Is there a complete gap above band 2 of a rectangular lattice with plane group p2gg?

An atom in the infinite continuum has H = −∇² + V with

V = −4 cos x cos y + 2 sin x sin 2y.

The coordinates are the phases bᵢ·r of the cell's reciprocal basis, so ∇² = ∂x² + 0.5∂y², with energies in units of ħ²b₁²/2m. Reciprocal vectors G = (h, j) have integer entries, and |G|² = h² + 0.5j². Bound Δ = min E₃(k) − max E₂(k), over the whole Brillouin zone of the primitive cell.

Bounds are rounded outwards (lower ones down, upper ones up), and squared distances are rounded up. Percentages and bounds on Δ come from the printed numbers, unless marked “before rounding” or “by slope”.

Term by term V ≥ −(4×1 + 2×1) = −6, and subdividing the cell proves V ≥ v = −4.01.

Symmetry and time reversal leave 1/4 of the zone, a quadrilateral with corners Γ = (0, 0), Y = (0, 1/2), X = (1/2, 0) and S = (1/2, 1/2), where |k|² ≤ 3/8. Plane waves up to a cutoff give upper bounds. On the rest H(k) ≥ d(G) = (|G| − |k|max)² − 4.01. If every d exceeds −0.6, subtracting Σ V|G⟩⟨G|V/(d + 0.6) over them (Schur) gives a lower matrix, whose levels below −0.6 are lower bounds at every k. Where a coarse search puts the edges, the two matrices give:

G² up to | waves | least d | E₂ at Γ | E₃ at Γ
2 | 11 | (√3 − 0.612)² − 4.01 ≈ −2.8 | ≤ −1.36, no lower bound | ≤ −0.12, no lower bound
5.5 | 27 | (√6 − 0.612)² − 4.01 ≈ −0.63 | ≤ −1.81, no lower bound | ≤ −0.69, no lower bound
11 | 51 | (√12 − 0.612)² − 4.01 ≈ 4.1 | [−1.902, −1.886] | [−0.761, −0.739]
22 | 101 | (√24 − 0.612)² − 4.01 ≈ 14.4 | [−1.89235, −1.89230] | [−0.74736, −0.74732]

With 101 waves, the symmetry points and corners show that Δ ≤ −0.74 + 1.9 = 1.16:

k | levels for V = 0 | lower bands, roughly | E₂ | E₃
Γ | 0, 1/2 (×2) | −1.9 | [−1.90, −1.89] | [−0.75, −0.74]
Y | 1/8 (×2), 9/8 (×6) | −1.9 | [−1.92, −1.91] | [−0.68, −0.67]
X | 1/4 (×2), 3/4 (×4) | −1.9 | [−1.92, −1.91] | [−0.69, −0.68]
S | 3/8 (×4) | −1.9 | [−1.92, −1.91] | [−0.69, −0.68]

In between, use that H(k) − |k|² is affine in k. Cut the domain into six cells and freeze the two lowest states of each centre. Their top Ritz value is at least E₂ and convex in k, so the corners prove E₂ ≤ −1.84:

corners | top Ritz value there
Γ, Y, (1/4, 1/4) | −1.84, −1.87, −1.87
Γ, (1/4, 0), (1/4, 1/4) | −1.85, −1.88, −1.87
(1/4, 0), X, (1/4, 1/4) | −1.88, −1.87, −1.87
(1/4, 1/4), Y, (1/4, 1/2) | −1.87, −1.88, −1.90
(1/4, 1/4), (1/4, 1/2), S | −1.88, −1.90, −1.87
(1/4, 1/4), X, S | −1.87, −1.86, −1.86

For E₃, cut the domain afresh, and in each cell add to the lower matrix a large multiple of the projector on the centre's two lowest states. That has rank two, so the least eigenvalue μ is still at most E₃. For any point c, μ − |k − c|² is concave in k, so its least value at the corners bounds the whole cell. With rounded entries this gives E₃ ≥ −0.79:

corners | μ there | c | squared distance to c | least difference
Γ, (0, 1/4), (1/4, 1/4) | −0.77, −0.74, −0.73 | (0.07, 0.07) | 0.01, 0.03, 0.05 | −0.78
Γ, (1/4, 0), (1/4, 1/4) | −0.76, −0.74, −0.73 | (0.08, 0.08) | 0.01, 0.04, 0.05 | −0.78
(0, 1/4), Y, (1/4, 1/4) | −0.74, −0.70, −0.73 | (0.1, 0.25) | 0.01, 0.05, 0.03 | −0.76
(1/4, 0), X, (1/4, 1/4) | −0.74, −0.71, −0.73 | (0.31, 0.08) | 0.01, 0.04, 0.02 | −0.75
(1/4, 1/4), Y, S | −0.73, −0.72, −0.72 | (0.25, 0.5) | 0.04, 0.07, 0.07 | −0.79
(1/4, 1/4), X, S | −0.73, −0.72, −0.72 | (0.42, 0.25) | 0.03, 0.04, 0.04 | −0.76

Conversely, E₂ ≥ −1.89235 at Γ and E₃ ≤ −0.74732 there too, so Δ ≤ 1.14503. The slack is the distance to that, as a share of its size. Now bisect the worst cell repeatedly, each half keeping its parent's bound if that is better. Here the corner values and distances aren't rounded. For comparison, the last column uses only that √(E + 4.01) has slope at most 1 in k, with at least as many cells.

cells | max E₂ ≤ | min E₃ ≥ | Δ ≥ | slack | time | Δ ≥, by slope
2 + 2 | −1.76 | −0.88 | 0.88 | 23% | 15 ms | −1.12
6 + 6 | −1.848 | −0.777 | 1.071 | 6.5% | 57 ms | −0.11
24 + 24 | −1.8862 | −0.7475 | 1.1387 | 0.55% | 0.2 s | 0.51
100 + 24 | −1.89225 | −0.74744 | 1.14481 | 0.019% | 0.5 s | 0.84

So 1.14481 ≤ Δ ≤ 1.14503, and the gap is complete. Before rounding, the cutoff's uncertainty in the two levels behind the upper bound makes up 34% of this interval. Discarding the cells whose bounds rule them out puts the maximum within 0.22 of Γ and the minimum within 0.02 of Γ, up to symmetry.

The same proof at other depths gives:

V scaled by | max E₂ | min E₃ | Δ
0.25 | [0.12, 0.13] | [0.41, 0.42] | [0.28, 0.30]
0.5 | [−0.49, −0.48] | [0.15, 0.16] | [0.63, 0.65]
0.75 | [−1.17, −1.16] | [−0.24, −0.23] | [0.92, 0.94]
1 | [−1.89235, −1.89225] | [−0.74744, −0.74732] | [1.14481, 1.14503]